Casimir inequalities for a spin-(1, ½, ½, ½) Heisenberg strip with four sites, one pentagon and one pendant spin per cell

Each cell n ∈ ℤ has spins aₙ, bₙ, cₙ and dₙ of lengths 1, ½, ½ and ½ (ħ = 1), and

H = Σₙ [aₙ·bₙ + aₙ·dₙ + bₙ·cₙ + bₙ·aₙ₊₁ + dₙ·bₙ₊₁].

Bound the ground-state energy per cell, e, in exact rationals by adding angular momenta.

Bounds and percentage ranges are rounded outwards (lower ends down, upper ends up), but a fraction's decimal after ≈ is rounded to the nearest. The gap and percentages come from the printed bounds.

Averaged over n, let x = ⟨aₙ·bₙ⟩, y = ⟨aₙ·dₙ⟩, z = ⟨bₙ·cₙ⟩, u = ⟨bₙ·aₙ₊₁⟩ and v = ⟨dₙ·bₙ₊₁⟩, so that e = x + y + z + u + v. A block here is two groups of spins, with one coupling inside each and one between them. The pairs in a group of total length A add up to [A(A + 1) − Σs(s + 1)]/2, and groups of lengths A ≥ B have a scalar product in [−B(A + 1), AB]. A block's lowest level is a linear inequality on the means, and a linear program combines these.

Single bonds give x ≥ −1, y ≥ −1, z ≥ −3/4, u ≥ −1 and v ≥ −3/4, so e ≥ −1 − 1 − 3/4 − 1 − 3/4 = −9/2 = −4.5.

Blocks of three spins:
- b₁·(a₁ + c₁) ≥ −½×(3/2 + 1), so x + z ≥ −5/4 (the last optimum had −7/4).
- b₁·(a₁ + a₂) ≥ −½×(2 + 1), so x + u ≥ −3/2 (was −2).
- d₁·(a₁ + b₂) ≥ −½×(3/2 + 1), so y + v ≥ −5/4 (was −7/4).
- b₁·(c₁ + a₂) ≥ −½×(3/2 + 1), so z + u ≥ −5/4 (was −7/4).
Then e = (1/2)(x + z) + (1/2)(x + u) + (y + v) + (1/2)(z + u) ≥ −5/8 − 3/4 − 5/4 − 5/8 = −13/4 = −3.25. An optimal point is x = −3/4, y = −1, z = −1/2, u = −3/4, v = −1/4.

Blocks of four spins:
- b₁·(a₁ + c₁ + a₂) ≥ −½×(5/2 + 1), so x + z + u ≥ −7/4 (was −2).
Then e = (x + z + u) + (y + v) ≥ −7/4 − 5/4 = −3. An optimal point is x = −1/2, y = −1, z = −1/4, u = −1, v = −1/4. Such blocks of five or six gain nothing in x, y, z, u and v alone.

All two-group blocks of up to six among seven consecutive spins (ordered a₁, b₁, c₁, d₁, a₂, …), with 24 unknowns, give e ≥ −2.7640 from 21 inequalities, a separate certificate that is not printed.

From above, take products of blocks in which two groups at full length are coupled to their least total spin. The projection theorem gives the moments, and a bond between blocks has their product. Periods of 1 and 2 cells were searched.
- Single spins, repeated every cell: point a₁, c₁ up and b₁, d₁ down. Then x = −1/2, y = −1/2, z = −1/4, u = −1/2 and v = 1/4, so e ≤ −3/2 = −1.5.
- Pairs, repeated every cell: couple a₁ with d₁ to total spin ½, pointing up, so that ⟨a₁·d₁⟩ = −1, ⟨aᶻ₁⟩ = 2/3 and ⟨dᶻ₁⟩ = −1/6; point c₁ up and b₁ down. Then x = −1/3, y = −1, z = −1/4, u = −1/3 and v = 1/12, so e ≤ −11/6 ≈ −1.8333.
- Up to five spins, repeated every cell: couple a₁ + c₁ (spin 3/2) with b₁ + d₁ (spin 1) to total spin ½, pointing up, so that, for example, ⟨a₁·b₁⟩ = −5/6, ⟨b₁·c₁⟩ = −5/12, ⟨aᶻ₁⟩ = 5/9, ⟨cᶻ₁⟩ = 5/18 and ⟨bᶻ₁⟩ = −1/6. Then x = −5/6, y = −5/6, z = −5/12, u = −5/54 and v = 1/36, so e ≤ −58/27 ≈ −2.1481.

Numerically, locally translation-invariant density matrices on 10 spins certify e ≥ −2.568 (0.8 s for the best cluster tried), and a matrix-product state of bond dimension 32 certifies e ≤ −2.512 (0.8 s). The gap between the rational bounds −2.7640 (from all two-group blocks) and −58/27 is 0.616, about 25% of |e| ≈ 2.512. By the numerical bounds, the rational lower bound's own error is 31 to 41% of that gap.

The matrix-product state has x = −0.511, y = −0.937, z = −0.427, u = −0.576 and v = −0.062 (uncertified). Its excess over −3 is the sum of each inequality's slack times its multiplier:

inequality | slack | multiplier | product
x + z + u ≥ −7/4 | 0.236 | 1 | 0.236
y + v ≥ −5/4 | 0.251 | 1 | 0.251

These products, from the rounded means, add up to 0.487.

With coupling J on the v bonds, e = x + y + z + u + Jv. Keep to coupled pairs. Other blocks then matter too:
- b₂·(d₁ + a₂ + c₂ + a₃) ≥ −½×(3 + 1), so x + z + u + v ≥ −2.

J | optimal x, y, z, u, v | e ≥
0 to 2 | −1, −1, −1/4, −1/2, −1/4 | −11/4 − (1/4)J
2 to 4 | −1/2, −1/2, −1/4, −1/2, −3/4 | −7/4 − (3/4)J